An expectation value from energy bounds for a well between two plateaus

(a) A particle on the line has H = −d²/dx² + V with V = (1/4) tanh³x + 8 tanh²x + 2 tanh x (ħ²/2m = 1). E₀ is its lowest energy. Enclose ⟨tanh x⟩₀, the average in the eigenstate of energy E₀.
(b) As in (a), with V = (1/2) tanh³x + 8 tanh²x + 2 tanh x.

Bounds are rounded outwards (lower ones down, upper ones up). Gaps and percentages come from the rounded numbers as printed.

(a) Put t = tanh x ∈ (−1, 1), so that t′ = 1 − t² and V = t³/4 + 8t² + 2t, which tends to 23/4 on the left and 41/4 on the right.

If H + λO ≥ e, then E₀ + λ⟨O⟩₀ ≥ e. With an upper bound on E₀, each sign of λ bounds ⟨O⟩₀ from one side. Here O = t. Take ψ = (1 + t/20)φ with φ = e^(−x/2) (sech x)^(19/8), so that ψ′/φ = −27t²/160 − 12t/5 − 9/20. Averaging over the normalized φ², (n + 19/4)⟨tⁿ⁺¹⟩ = n⟨tⁿ⁻¹⟩ − ⟨tⁿ⟩, so ⟨t⟩ = −4/19, ⟨t²⟩ = 4/19, ⟨t³⟩ = −16/171, ⟨t⁴⟩ = 16/171 and ⟨t⁵⟩ = −64/1197. Then
  norm = ⟨t²/400 + t/10 + 1⟩ = 1/1900 − 2/95 + 1 = 1861/1900
  kinetic = ⟨729t⁴/25600 + 81t³/100 + 9459t²/1600 + 54t/25 + 81/400⟩ = 81/30400 − 36/475 + 9459/7600 − 216/475 + 81/400 = 5589/6080
  potential = ⟨t⁵/1600 + 9t⁴/200 + 211t³/200 + 41t²/5 + 2t⟩ = −1/29925 + 2/475 − 422/4275 + 164/95 − 8/19 = 12077/9975
and E₀ ≤ (5589/6080 + 12077/9975)/(1861/1900) < 2.1747. That decimal is used below.

For real W(x), integrating ‖ψ′ + Wψ‖² by parts gives H = A†A + U, with A = d/dx + W and U = V + W′ − W². As A†A ≥ 0, H ≥ inf U, and a number lies under U if the difference can be written with no negative term.

With λ = 1/3, V becomes t³/4 + 8t² + 7t/3. For W = 93t/40 + 1/2,
  W′ = 93/40 − 93t²/40 and W² = 8649t²/1600 + 93t/40 + 1/4
  U = t³/4 + 431t²/1600 + t/120 + 83/40
  U − 1037/500 = t³/4 + 431t²/1600 + t/120 + 1/1000 = (5/288)(t + 6/25)² + t²(t/4 + 3629/14400) ≥ 0
so H + (1/3)O ≥ 1037/500 = 2.074. Hence ⟨O⟩₀ ≥ (1037/500 − 2.1747)/(1/3) = −3021/10000 > −0.303.

With λ = −1/3, V becomes t³/4 + 8t² + 5t/3. For W = 7t/3 + 11/30,
  W′ = 7/3 − 7t²/3 and W² = 49t²/9 + 77t/45 + 121/900
  U = t³/4 + 2t²/9 − 2t/45 + 1979/900
  U − 549/250 = t³/4 + 2t²/9 − 2t/45 + 13/4500 = (t − 1/10)²(t/4 + 4069/15840) + (27/1760)(t + 13/90)² ≥ 0
so H − (1/3)O ≥ 549/250 = 2.196. Hence ⟨O⟩₀ ≤ (549/250 − 2.1747)/(−1/3) = −639/10000 < −0.063.

So −0.303 ≤ ⟨tanh x⟩₀ ≤ −0.063, a gap of 58% of the observable's standard deviation (0.411). Numerically (uncertified) ⟨tanh x⟩₀ ≈ −0.1884. On the same scale the lower bound misses it by 28%, and the upper by 31%.

(b) Put t = tanh x ∈ (−1, 1), so that t′ = 1 − t² and V = t³/2 + 8t² + 2t, which tends to 11/2 on the left and 21/2 on the right.

Take ψ = (1 + t/20)φ with φ = e^(−x/2) (sech x)^(19/8), so that ψ′/φ = −27t²/160 − 12t/5 − 9/20. Averaging over the normalized φ², (n + 19/4)⟨tⁿ⁺¹⟩ = n⟨tⁿ⁻¹⟩ − ⟨tⁿ⟩, so ⟨t⟩ = −4/19, ⟨t²⟩ = 4/19, ⟨t³⟩ = −16/171, ⟨t⁴⟩ = 16/171 and ⟨t⁵⟩ = −64/1197. Then
  norm = ⟨t²/400 + t/10 + 1⟩ = 1/1900 − 2/95 + 1 = 1861/1900
  kinetic = ⟨729t⁴/25600 + 81t³/100 + 9459t²/1600 + 54t/25 + 81/400⟩ = 81/30400 − 36/475 + 9459/7600 − 216/475 + 81/400 = 5589/6080
  potential = ⟨t⁵/800 + 7t⁴/100 + 261t³/200 + 41t²/5 + 2t⟩ = −2/29925 + 28/4275 − 58/475 + 164/95 − 8/19 = 1424/1197
and E₀ ≤ (5589/6080 + 1424/1197)/(1861/1900) < 2.1531. That decimal is used below.

With λ = 1/3, V becomes t³/2 + 8t² + 7t/3. For W = 23t/10 + 21/40,
  W′ = 23/10 − 23t²/10 and W² = 529t²/100 + 483t/200 + 441/1600
  U = t³/2 + 41t²/100 − 49t/600 + 3239/1600
  U − 403/200 = t³/2 + 41t²/100 − 49t/600 + 3/320 = (t + 1)[(1/2)(t − 9/100)² + 257/60000] + 1/960 ≥ 0
so H + (1/3)O ≥ 403/200 = 2.015. Hence ⟨O⟩₀ ≥ (403/200 − 2.1531)/(1/3) = −4143/10000 > −0.415.

With λ = −1/3, V becomes t³/2 + 8t² + 5t/3. For W = 23t/10 + 19/50,
  W′ = 23/10 − 23t²/10 and W² = 529t²/100 + 437t/250 + 361/2500
  U = t³/2 + 41t²/100 − 61t/750 + 5389/2500
  U − 107/50 = t³/2 + 41t²/100 − 61t/750 + 39/2500 = (t + 1)[(1/2)(t − 9/100)² + 277/60000] + 13/1875 ≥ 0
so H − (1/3)O ≥ 107/50 = 2.14. Hence ⟨O⟩₀ ≤ (107/50 − 2.1531)/(−1/3) = 393/10000 < 0.040.

So −0.415 ≤ ⟨tanh x⟩₀ ≤ 0.040, a gap of 111% of the observable's standard deviation (0.411). Numerically (uncertified) ⟨tanh x⟩₀ ≈ −0.1995. On the same scale the lower bound misses it by 52%, and the upper by 58%.